Three-index conditions on a few orbitals: NaBH, (3e, 7o)

The model geometry is Cs, with these bond lengths in Å: Na–B 2.42; B–H 1.23. Angle: H–B–Na 156°. H is the Coulomb Hamiltonian of 3 electrons in the 7 natural orbitals of a ²A′ CASSCF/def2-TZVP solution, with 7 inner orbitals (6 a′, 1 a″) kept full. This finite model is defined by its integrals in double precision, and its lower bounds say nothing about the continuum.

Orbitals (Cs labels; main atomic weights; outer means beyond the valence shells):
1 (a′): σ(Na–B); B 2s 52%, B 2p 28%
2 (a′): B 2p
3 (a″): B 2pπ
4 (a′): σ*(Na–B); Na 3s 53%, B 2p 12%, non-valence 18%
5 (a′): partly outer
6 (a′), 7 (a″): outer B d

The determinant Φ with occupations |2100000⟩ and unpaired spins up lies at −187.0020 hartree. E is H's lowest doublet eigenvalue, in millihartree (mEh) from there, and −E will be called the correlation energy. On which orbitals must T1 and T2′ be imposed to mend the DQG lower bound?

Energy bounds are rounded outwards (lower ones down, upper ones up). The gaps and percentages that follow come from the printed numbers, and are rounded up where marked ≤.

⟨H⟩ is linear in the one- and two-electron density matrices (the moments), so its minimum under conditions that every state obeys is a lower bound, here certified in interval arithmetic. The minimizing moments are called the optimum. With annihilators a, occupations n = a†a and their total N, ⟨B†B⟩ ≥ 0 for any linear combination B of monomials aa (D), a†a† (Q) or a†a (G). For aaa (T1) or a†aa (T2), the three-electron terms cancel in ⟨B†B + BB†⟩ ≥ 0. T2′ is ⟨B†B + CC†⟩ ≥ 0, where C is of type a†aa and B adds single annihilators to it. With S_z = S = 1/2, the sum rules are ⟨X(N↑ − 2)⟩ = ⟨X(N↓ − 1)⟩ = ⟨XS₊⟩ = 0 for X = 1 or a†a.

Full CI (60 ²A′ functions) gives a state Ψ with the leading weights |2100000⟩ 0.940, |0120000⟩ 0.023, |0102000⟩ 0.0088, |1100100⟩ 0.0052, |1010001⟩ 0.0045, |1001100⟩ 0.0042 and occupations 1.903, 0.988, 0.051, 0.028, 0.015, 0.010, 0.005. Ψ proves E ≤ −48.1814 and is numerically exact, so a lower bound's gap to that is its own slack. DQG gives E ≥ −48.715 in 0.6 s, a gap of 0.5336 mEh, or 1.1% of the correlation energy.

Restricted to k orbitals, T1 and T2′ are matrices with one row for each operator, or C(2k,3) + 2k C(2k,2) + 2k rows. The DQG optimum, with (uncertified) occupations 1.901, 0.987, 0.052, 0.029, 0.015, 0.010, 0.005, violates them by over 10⁻⁵ on 0 of the 21 pairs, 7 of the 35 triples and 24 of the 35 quadruples of orbitals. An eigenvalue is the least value of a condition's mean square over B with coefficients of norm 1. Each line below adds the conditions on one of the most violated sets to DQG, or on all sets of a size at once, as separate matrices.
orbitals | rows | lowest eigenvalue | E ≥ | DQG gap closed
{1,4,5} | 116 | −0.00024 | −48.705 | 1.9%
{1,3,7} | 116 | −0.00022 | −48.693 | 4.1%
{1,4,6} | 116 | −0.00018 | −48.703 | 2.2%
{1,2,5,6} | 288 | −0.00072 | −48.604 | 21%
{1,2,3,7} | 288 | −0.00066 | −48.605 | 21%
{1,2,4,5} | 288 | −0.00064 | −48.639 | 14%
{2,4,5,6} | 288 | −0.00052 | −48.653 | 12%
all pairs | 672 | – | −48.715 | 0%
all triples | 4060 | – | −48.672 | 8.1%

Now grow the best of those quadruples, 1 [σ(Na–B)], 2 [B 2p], 5 [partly outer] and 6 [outer B d], by adding each time the orbital that exposes the lowest eigenvalue. The DQG optimum violates T2′ on the set. Take B₁ = a†₆↓a₂↑a₁↑, B₂ = a†₆↓a₅↑a₁↑ and B₃ = a†₆↓a₆↑a₂↑ (braces are anticommutators).
rounded mean of | Ψ | DQG
{B₁†, B₁} = n₁↑n₂↑(1−n₆↓) + (1−n₁↑)(1−n₂↑)n₆↓ = n₆↓ + n₁↑n₂↑ − n₁↑n₆↓ − n₂↑n₆↓ | 0.94094 | 0.94069
{B₂†, B₂} = n₁↑n₅↑(1−n₆↓) + (1−n₁↑)(1−n₅↑)n₆↓ | 0.00846 | 0.00834
{B₃†, B₃} = n₂↑n₆↑(1−n₆↓) + (1−n₂↑)(1−n₆↑)n₆↓ | 0.00179 | 0.00122
{B₁†, B₂} = [n₁↑(1−n₆↓) − (1−n₁↑)n₆↓]a†₂↑a₅↑ = (n₁↑ − n₆↓)a†₂↑a₅↑ | −0.00285 | −0.00327
{B₁†, B₃} = −[n₂↑(1−n₆↓) − (1−n₂↑)n₆↓]a†₁↑a₆↑ = −(n₂↑ − n₆↓)a†₁↑a₆↑ | 0.02208 | 0.02223
{B₂†, B₃} = [(1−n₆↓) + n₆↓]a†₁↑a†₅↑a₆↑a₂↑ = a†₁↑a†₅↑a₆↑a₂↑ | −0.00276 | −0.00285
For B = B₁ − 10B₂ − 31B₃, the last column gives ⟨B†B + BB†⟩ = 0.94069 + 100×0.00834 + 961×0.00122 + 20×0.00327 − 62×0.02223 − 620×0.00285 = −0.13275, against 0.48397 in Ψ. With 288 rows on {1,2,5,6} (0.8 s), E ≥ −48.604: 21% of the DQG gap is closed.

Adding orbital 3, 4 or 7 would expose an eigenvalue of −0.00009, −0.00075 or −0.00012, so 4 [σ*(Na–B)] is next. The previous optimum violates T2′ on the enlarged set. Take B₁ = a†₁↓a₅↑a₄↑, B₂ = a†₂↓a₄↑a₂↑, B₃ = a†₄↓a₅↑a₁↑ and B₄ = a†₄↓a₄↑a₁↑, with {B₂†, B₃} = 0.
rounded mean of | Ψ | optimum
{B₁†, B₁} = (1−n₁↓)n₄↑n₅↑ + n₁↓(1−n₄↑)(1−n₅↑) = n₁↓ − n₁↓n₄↑ − n₁↓n₅↑ + n₄↑n₅↑ | 0.94103 | 0.94033
{B₂†, B₂} = n₂↑(1−n₂↓)n₄↑ + (1−n₂↑)n₂↓(1−n₄↑) | 0.01462 | 0.01457
{B₃†, B₃} = n₁↑(1−n₄↓)n₅↑ + (1−n₁↑)n₄↓(1−n₅↑) | 0.01327 | 0.01354
{B₄†, B₄} = n₁↑n₄↑(1−n₄↓) + (1−n₁↑)(1−n₄↑)n₄↓ | 0.00095 | 0.00068
{B₁†, B₂} = [n₄↑ + (1−n₄↑)]a†₂↓a†₅↑a₂↑a₁↓ = a†₂↓a†₅↑a₂↑a₁↓ | −0.05692 | −0.05698
{B₁†, B₃} = −[n₅↑ + (1−n₅↑)]a†₄↑a†₄↓a₁↓a₁↑ = −a†₄↑a†₄↓a₁↓a₁↑ | 0.09095 | 0.09235
{B₁†, B₄} = −[n₄↑ + (1−n₄↑)]a†₄↓a†₅↑a₁↓a₁↑ = −a†₄↓a†₅↑a₁↓a₁↑ | −0.00144 | −0.00111
{B₂†, B₄} = −[n₄↑ + (1−n₄↑)]a†₂↑a†₄↓a₂↓a₁↑ = −a†₂↑a†₄↓a₂↓a₁↑ | −0.00120 | −0.00117
{B₃†, B₄} = [n₁↑(1−n₄↓) − (1−n₁↑)n₄↓]a†₅↑a₄↑ = (n₁↑ − n₄↓)a†₅↑a₄↑ | −0.00185 | −0.00195
For B = B₁ + 2B₂ − 8B₃ − 12B₄, the last column gives ⟨B†B + BB†⟩ = 0.94033 + 4×0.01457 + 64×0.01354 + 144×0.00068 − 4×0.05698 − 16×0.09235 + 24×0.00111 + 48×0.00117 − 192×0.00195 = −0.03403, against 0.03967 in Ψ. With 580 rows on {1,2,4,5,6} (2.6 s), E ≥ −48.3531: 68% of the DQG gap is closed.

Adding orbital 3 or 7 would expose an eigenvalue of −0.00026 or −0.00027, so 7 [outer B d] is next. With 1,024 rows on {1,2,4,5,6,7} (4.4 s), E ≥ −48.2894: 80% of the DQG gap is closed.

Orbital 3 [B 2pπ] comes last. The previous optimum violates T2′ on the enlarged set. Take B₁ = a†₃↓a₂↑a₁↑ and B₂ = a†₃↓a₇↑a₃↑.
rounded mean of | Ψ | optimum
{B₁†, B₁} = n₁↑n₂↑(1−n₃↓) + (1−n₁↑)(1−n₂↑)n₃↓ = n₃↓ + n₁↑n₂↑ − n₁↑n₃↓ − n₂↑n₃↓ | 0.94157 | 0.94143
{B₂†, B₂} = n₃↑(1−n₃↓)n₇↑ + (1−n₃↑)n₃↓(1−n₇↑) | 0.00049 | 0.00049
{B₁†, B₂} = [(1−n₃↓) + n₃↓]a†₁↑a†₂↑a₇↑a₃↑ = a†₁↑a†₂↑a₇↑a₃↑ | −0.02134 | −0.02462
In the last column the cross term's size exceeds the Cauchy–Schwarz limit √(0.94143×0.00049) = 0.02148. For B = B₁ + 30B₂, ⟨B†B + BB†⟩ = 0.94143 + 900×0.00049 − 60×0.02462 = −0.09477, against 0.10217 in Ψ. With 1,652 rows on {1,2,3,4,5,6,7} (7.2 s), E ≥ −48.1815: 99.98% of the DQG gap is closed, and 0.0001 mEh (≤ 0.00021% of the correlation energy) is left.

Leaving one orbital out loses part of the full gain, from DQG to T1 and T2′ on all orbitals:
orbital | occupation in Ψ | E ≥ | share of the full gain lost
1 [σ(Na–B)] | 1.903 | −48.495 | 59%
2 [B 2p] | 0.988 | −48.504 | 60%
3 [B 2pπ] | 0.051 | −48.2894 | 20%
4 [σ*(Na–B)] | 0.028 | −48.405 | 42%
5 [partly outer] | 0.015 | −48.394 | 40%
6 [outer B d] | 0.010 | −48.416 | 44%
7 [outer B d] | 0.005 | −48.3027 | 23%

So 5 of the 7 orbitals, with 35% of the rows, bring 68% of what all 7 gain.